Exactly solvable pieces for the spin-1/2 Heisenberg model on the rhombohedral lattice, J = (−1, 1/2)

Spins 1/2 sit on the infinite rhombohedral lattice (triangular layers in ABC stacking). Its 3D cell has one site (A), and A(1,−1,0) is A shifted by (1,−1,0) cells. Each cell's six bonds form two symmetry classes:
class 1, J₁ = −1: A–A(1,−1,0), A–A(1,0,1), A–A(0,1,1) (in a layer, making sheets)
class 2, J₂ = 1/2: A–A(1,0,0), A–A(0,1,0), A–A(0,0,1) (between layers, making a connected net)
H = Σ J Sᵢ·Sⱼ counts each bond once, with ħ = 1. Bound the ground-state energy per site, e.

Decimal bounds are rounded outwards (lower ones down, upper ones up). Gaps and percentages come from the printed numbers.

Let cₖ be the mean of ⟨S·S⟩ over class k. The classes have 3 and 3 bonds per site, so e = −3c₁ + (3/2)c₂. An operator inequality on a small piece, averaged over its symmetry copies, constrains c₁ and c₂ in any state. Minimizing e under such constraints gives a lower bound. A piece's sites are numbered as listed, and a sum of spins shares its letter with its quantum number.

Single bonds allow −3/4 ≤ c₁, c₂ ≤ 1/4, so e ≥ −15/8, with the optimum c = (1/4, −3/4).

Stars.
(a) On the six-arm star {A, A(1,0,0), A(−1,0,0), A(0,1,0), A(0,−1,0), A(0,0,1), A(0,0,−1)}, K = S₂+…+S₇ and T = S₁+K give S₁·K = (1/2)T(T+1) − (1/2)K(K+1) − 3/8, with minimum −2 at (K, T) = (3, 5/2) (next −3/2 at (2, 3/2), then −1 at (1, 1/2)). Its six bonds of class 2 give 6c₂ ≥ −2, which the last optimum's −9/2 violates.
By c₁ ≤ 1/4 and (a), e = 3(−c₁) + (1/4)(6c₂) ≥ −3/4 − 1/2 = −5/4, now at c = (1/4, −1/3).

Simplices.
(b) On the triangle {A, A(1,0,0), A(0,0,−1)}, T = S₁+S₂+S₃ gives S₁·S₂ + S₁·S₃ + S₂·S₃ = (1/2)T(T+1) − 9/8, with minimum −3/4 at T = 1/2 (next 3/4 at 3/2). Its bonds 2–3 (class 1) and 1–2, 1–3 (class 2) give c₁ + 2c₂ ≥ −3/4, which the last optimum's −5/12 satisfies.
They gain nothing, as c = (1/4, −1/3) still satisfies all 3 inequalities kept for these pieces. The others are 3c₁ ≥ −3/4, from equal weights on the triangle {A, A(1,−1,0), A(0,−1,−1)}; and 3c₁ + 3c₂ ≥ −3/2, from equal weights on the tetrahedron {A, A(1,0,0), A(0,1,0), A(0,0,−1)}.

Complete multipartite pieces.
(c) On the square {A, A(1,1,0), A(1,0,0), A(0,1,0)} (opposite corners first), K = S₁+S₂, L = S₃+S₄ and T = K+L give K·L = (1/2)T(T+1) − (1/2)L(L+1) − (1/2)K(K+1), with minimum −2 at (K, L, T) = (1, 1, 0) (next −1 at (1, 1, 1)). Its four bonds of class 2 give 4c₂ ≥ −2, which the last optimum's −4/3 satisfies.
They gain nothing, as c = (1/4, −1/3) still satisfies all 5 inequalities kept for these pieces. The others aren't listed here.

Pieces with weighted inner bonds gain nothing, as c = (1/4, −1/3) still satisfies all 71 inequalities kept for these pieces, which aren't listed here.

Trial states give upper bounds.
Put A up, reversing with each step along the first, second or third axis. Then 0 of 3 and 3 of 3 bonds are antiparallel, so c = (1/4, −1/4) and e ≤ −9/8 = −1.125.
On each antiparallel bond, with i up and j down, now apply exp(−2iθ SˣᵢSʸⱼ), and write s = sin θ, u = cos θ. These gates commute, and a partner of spin S shortens a site's mean spin by u^(2S). Summing 2S over a site's partners gives m = 6. With g = uᵐ⁻¹, a gated bond's ⟨S·S⟩ is multiplied by gᵢgⱼ + s(gᵢ + gⱼ), and any other's by u^(2S) for each partner that its ends don't share:
  c₁ = (1/4)u⁸
  c₂ = −(1/4)u¹⁰ − (1/2)su⁵
At s = 0.08, c ≈ (0.24366, −0.28146) and e ≤ −1.1531.

Each row keeps the pieces above it, except in the last column. Gaps run from the exact fractions above to the −1.1531 of the gated state, relative to its magnitude.
pieces added | inequalities kept for these pieces (the strongest for each left side) | e ≥ | gap | e ≥ from these and single bonds
single bonds | 4 | −1.8750 | 63% | −1.8750
stars | 7 | −1.2500 | 8.4% | −1.2500
simplices | 3 | −1.2500 | 8.4% | −1.5000
complete multipartite pieces | 5 | −1.2500 | 8.4% | −1.5000
pieces with weighted inner bonds | 71 | −1.2500 | 8.4% | −1.2500
The last column also rests on:
  2c₁ + 12c₂ ≥ −7/2, from weights 2 (1–2, 1–3, 1–4, 1–5, 1–6, 1–7) and 1 (4–5, 6–7) on the 7-site piece {A, A(0,1,0), A(0,−1,0), A(1,0,0), A(0,0,−1), A(−1,0,0), A(0,0,1)}
  for simplices, e = (15/4)(−c₁) + (3/4)(c₁ + 2c₂) ≥ −15/16 − 9/16 = −3/2
  for complete multipartite pieces, e = 3(−c₁) + (3/8)(4c₂) ≥ −3/4 − 3/4 = −3/2
  for pieces with weighted inner bonds, e = (13/4)(−c₁) + (1/8)(2c₁ + 12c₂) ≥ −13/16 − 7/16 = −5/4
Of the inequalities kept in all rows together, 80 aren't printed above, as no bound in the table needs them.

So −1.2500 ≤ e ≤ −1.1531. The gated state leaves slack 0.0063 in c₁ ≤ 1/4 and 0.3112 in (a). Multiplied by 3 and 1/4, that is 20% and 80% of the gap of 0.0969. With e ≤ −1.1531, single bonds and the lettered inequalities force c₁ ≥ 0.217; −0.334 ≤ c₂ ≤ −0.268. Separable pairs have c₂ ≥ −1/4, so there are entangled bonds in class 2.